Which solvable potential comes closest to a power plus a logarithm?

In the continuum in three dimensions, H = −∇² + V(r) (ħ = 1, mass ½), with V(r) = ln r − 4/r. With n radial nodes, bound the levels (n = 0, ℓ = 0), (n = 0, ℓ = 1), (n = 1, ℓ = 0) and (n = 0, ℓ = 2) by pointwise comparison with solvable potentials. Errors, in brackets, are relative to the kinetic energy.

Bounds are rounded outwards (lower ones down, upper ones up). Errors and the gap come from the printed numbers.

Let U be V plus the centrifugal term. If U − W ≥ c everywhere, min–max puts each level above c plus W's level, and U − W ≤ c puts it below. Each c is proved in interval arithmetic, for rounded parameters. Only some of the forms tried are listed. On each side the last is the best, leaving aside any that barely improves on a simpler one. Errors are measured from the middle of the node count's interval.

For n = 0, ℓ = 0, U = ln r − 4/r, and a validated node count gives −4.5238 < E < −4.5237, with a kinetic energy near 4.95.
- The Coulomb form, W = s(s − 1)/r² − b/r, has the level −b²/(2n + 2s)². With s = 1 and b = 4.45: W = −4.45/r and U − W ≥ 0.201, tightest at r ≈ 0.45. Adding −(4.45/2)² ≈ −4.951 gives E ≥ −4.75 (4.6%).
- From below, the search found no gain from moving s away from 1 in the Coulomb form.
- The oscillator form, W = s(s − 1)/r² + b²r², has the level b(4n + 2s + 1). With s = 1 and b = 1.82: W = 3.3124r² and U − W ≤ −7.232, tightest at r ≈ 0.90. Adding 1.82·3 ≈ 5.460 gives E ≤ −1.77 (56%).
- The trigonometric Rosen–Morse form, W = s(s − 1)α²/sin²(αr) − bα cot(αr), has the level −b²/(2n + 2s)² + α²(n + s)² inside a wall at π/α. With α = 0.72, s = 1.01 and b = 4.29: W = 0.00523584/sin²(0.72r) − 3.0888 cot(0.72r) and U − W ≤ −0.4835, tightest at r ≈ 0.10 and 0.86. Adding 0.7272² − (4.29/2.02)² ≈ −3.9815 gives E ≤ −4.465 (1.2%).
- From above, the search found no gain from moving s away from 1 in the oscillator form.
The gap is 5.8%. This is how far the two best curves lie from U:
r | 0.13 | 0.3 | 0.6 | 1 | 1.6
probability inside r | 2% | 15% | 50% | 83% | 98%
Coulomb, below | 1.220 | 0.095 | 0.038 | 0.249 | 0.550
trigonometric Rosen–Morse, above | 0.022 | 0.091 | 0.024 | 0.007 | 0.178

For n = 0, ℓ = 1, U = ln r − 4/r + 2/r², and a validated node count gives −0.3712 < E < −0.3711, with a kinetic energy near 1.86.
- Coulomb, with s = 2 and b = 5.47: W = 2/r² − 5.47/r and U − W ≥ 1.385, tightest at r ≈ 1.5. Adding −(5.47/4)² ≈ −1.870 gives E ≥ −0.49 (6.4%).
- The Pöschl–Teller form, W = α²s(s − 1)/sinh²(αr) − α²b(b + 1) sech²(αr), has the level −α²(b − s − 2n)² if b > s + 2n. With α = 0.65, s = 1.43 and b = 2.64: W = 0.25979525/sinh²(0.65r) − 4.060056 sech²(0.65r) and U − W ≥ 0.146, tightest at r ≈ 0.76 and 2.1. Adding −(0.65·1.21)² ≈ −0.619 gives E ≥ −0.48 (5.9%).
- Oscillator, with s = 2 and b = 0.587: W = 2/r² + 0.344569r² and U − W ≤ −2.681, tightest at r ≈ 2.1. Adding 0.587·5 ≈ 2.935 gives E ≤ 0.26 (34%).
- Trigonometric Rosen–Morse, with α = 0.31, s = 2.11 and b = 5.52: W = 0.22507581/sin²(0.31r) − 1.7112 cot(0.31r) and U − W ≤ 0.9252, tightest at r ≈ 0.86 and 2.3. Adding 0.6541² − (5.52/4.22)² ≈ −1.28317 gives E ≤ −0.357 (0.76%).

For n = 1, ℓ = 0, U = ln r − 4/r, and a validated node count gives −0.1890 < E < −0.1889, with a kinetic energy near 1.87.
- Pöschl–Teller, with α = 1.3, s = 0.63 and b = 2.89: W = −0.393939/sinh²(1.3r) − 18.999149 sech²(1.3r) and U − W ≥ −0.928, tightest at r ≈ 0.12 and 1.8. Adding −(1.3·0.26)² ≈ −0.114 gives E ≥ −1.05 (46%).
- Coulomb, with s = 1 and b = 5.47: W = −5.47/r and U − W ≥ 1.385, tightest at r ≈ 1.5. Adding −(5.47/4)² ≈ −1.870 gives E ≥ −0.49 (16%).
- Oscillator, with s = 1 and b = 0.315: W = 0.099225r² and U − W ≤ −1.098, tightest at r ≈ 3.3. Adding 0.315·7 ≈ 2.205 gives E ≤ 1.11 (69%).
- Trigonometric Rosen–Morse, with α = 0.39, s = 1.05 and b = 4.7: W = 0.00798525/sin²(0.39r) − 1.833 cot(0.39r) and U − W ≤ 0.5475, tightest at r ≈ 2.5. Adding 0.7995² − (4.7/4.1)² ≈ −0.6749 gives E ≤ −0.127 (3.3%).

For n = 0, ℓ = 2, U = ln r − 4/r + 6/r², and a validated node count gives 0.82109 < E < 0.82110, with a kinetic energy near 1.24.
- Coulomb, with s = 3 and b = 6.67: W = 6/r² − 6.67/r and U − W ≥ 1.982, tightest at r ≈ 2.7. Adding −(6.67/6)² ≈ −1.2358 gives E ≥ 0.746 (6.1%).
- Pöschl–Teller, with α = 0.32, s = 2.21 and b = 4.52: W = 0.27382784/sinh²(0.32r) − 2.55492096 sech²(0.32r) and U − W ≥ 1.3408, tightest at r ≈ 1.7 and 3.8. Adding −(0.32·2.31)² ≈ −0.5464 gives E ≥ 0.794 (2.2%).
- Oscillator, with s = 3 and b = 0.313: W = 6/r² + 0.097969r² and U − W ≤ −1.084, tightest at r ≈ 3.3. Adding 0.313·7 ≈ 2.191 gives E ≤ 1.11 (23%).
- Trigonometric Rosen–Morse, with α = 0.2, s = 3.24 and b = 6.88: W = 0.290304/sin²(0.2r) − 1.376 cot(0.2r) and U − W ≤ 1.534, tightest at r ≈ 1.8 and 3.7. Adding 0.648² − (6.88/6.48)² ≈ −0.70736 gives E ≤ 0.8267 (0.45%).

By these comparisons, the step from (n = 0, ℓ = 1) up to (n = 1, ℓ = 0) is between −0.14 and 0.36, which leaves their order open.